Spectral gap of a quantum graph with 14 vertices and 14 wires

The wires are AB, AD, CF, DG, DJ, EH, FI, FL, GM of length 1; AC, GI, IN of length 2; CE of length 3; EK of length 4. The Hamiltonian is −d²/dx², with ψ continuous and outgoing slopes that add up to zero at each vertex, so λ₁ = 0. Bound the gap λ₂. How far does it rise when two vertices are merged?

Bounds are rounded outwards (lower ones down, upper ones up). Percentages and ratios come from the printed bounds.

Cutting AB, CE, DJ, EH, EK, FL, GM or IN disconnects the graph, so rearrangement compares it only with an interval of the same length 22 (Nicaise): λ₂ ≥ π²/484 ≥ 0.0203.

From above, take ψ linear on each wire, with A = −3, B = −3, C = −1, D = −4, E = 6, F = −2, G = −4, H = 6, I = −3, J = −4, K = 9, L = −2, M = −4, N = −4.

wire | ℓ | ∫ψ′² | ∫ψ | ∫ψ²
AB | 1 | 0 | −3 | 9
AC | 2 | 2 | −4 | 26/3
AD | 1 | 1 | −7/2 | 37/3
CE | 3 | 49/3 | 15/2 | 31
CF | 1 | 1 | −3/2 | 7/3
DG | 1 | 0 | −4 | 16
DJ | 1 | 0 | −4 | 16
EH | 1 | 0 | 6 | 36
EK | 4 | 9/4 | 30 | 228
FI | 1 | 1 | −5/2 | 19/3
FL | 1 | 0 | −2 | 4
GI | 2 | 1/2 | −7 | 74/3
GM | 1 | 0 | −4 | 16
IN | 2 | 1/2 | −7 | 74/3
all | 22 | 295/12 | 1 | 435

With its mean removed, λ₂ ≤ (295/12)/(435 − 1²/22) = 3245/57414 ≤ 0.05652.

On all such functions, ∫ψ′² − 0.054∫ψ² has the diagonal (2.428, 0.982, 1.725, 2.946, 1.439, 2.946, 2.428, 0.982, 1.91, 0.982, 0.178, 0.982, 0.982, 0.464) and the off-diagonals −1.009 for ℓ = 1, −0.518 for ℓ = 2, −0.3603 for ℓ = 3 and −0.286 for ℓ = 4. Of its pivots 2.43, 0.563, 1.53, 2.12, 1.35, 2.21, 1.94, 0.212, 1.23, 0.317, −0.148, 0.484, 0.184, 0.034, one is negative, so these functions' gap exceeds 0.054. The rest of a general ψ vanishes at the vertices, adds its energy without a cross term, and costs at least π²/16. By Cauchy–Schwarz, 1/λ₂ ≤ 1/0.054 + 16/π², so λ₂ ≥ 0.04965. Dividing the wires into equal elements, the same two arguments give:

length | nodes | lower | upper | width/upper | time
1 | 22 | 0.05266 | 0.05295 | 0.55% | 1 ms
1/2 | 44 | 0.052700 | 0.052772 | 0.14% | 2 ms
1/4 | 88 | 0.052709 | 0.052728 | 0.036% | 7 ms
1/8 | 176 | 0.0527123 | 0.0527168 | 0.0085% | 20 ms

On a wire of length ℓ, a solution of energy k² is fixed by its end values, which allows an exact count. The number of levels below k² is Σ⌊kℓ/π⌋ plus the number of negative Gaussian pivots of the vertex matrix with diagonal Σ cot kℓ and off-diagonals −1/sin kℓ.

Here every kℓ is below π, so only the pivots count.

k | pivots, A to N | count
0.22959 | 10.6, 2.45, 6.68, 9.25, 5.87, 9.62, 8.46, 0.918, 5.38, 1.39, −0.700, 2.05, 0.760, 0.00022 | 1
0.2296 | 10.6, 2.45, 6.68, 9.25, 5.87, 9.62, 8.46, 0.918, 5.38, 1.39, −0.700, 2.05, 0.760, −0.00045 | 2

The count alone gives 0.0527115 ≤ λ₂ ≤ 0.0527162, and its lower bound is 2.6 times the first one. The elements' best lower bound is sharper, so in all 0.0527123 ≤ λ₂ ≤ 0.0527162.

Merging is one constraint, so the new gap lies between λ₂ and λ₃. The same count gives λ₃ ≤ 0.2471, and is repeated for seven of the 91 pairs, starting where the trial ψ differs most.

merged | trial ψ at its vertices | new λ₂ ≥ | new λ₂ ≤ | change of midpoint
D with K | −4, 9 | 0.15971 | 0.15972 | +203%
E with G | 6, −4 | 0.14246 | 0.14247 | +170%
H with I | 6, −3 | 0.11400 | 0.11401 | +116%
H with K | 6, 9 | 0.057649 | 0.057651 | +9.4%
L with N | −2, −4 | 0.053555 | 0.053556 | +1.6%
B with M | −3, −4 | 0.053103 | 0.053104 | +0.74%
B with I | −3, −3 | 0.052719 | 0.052720 | +0.01%

Among these, the largest rise is 203%, for D with K.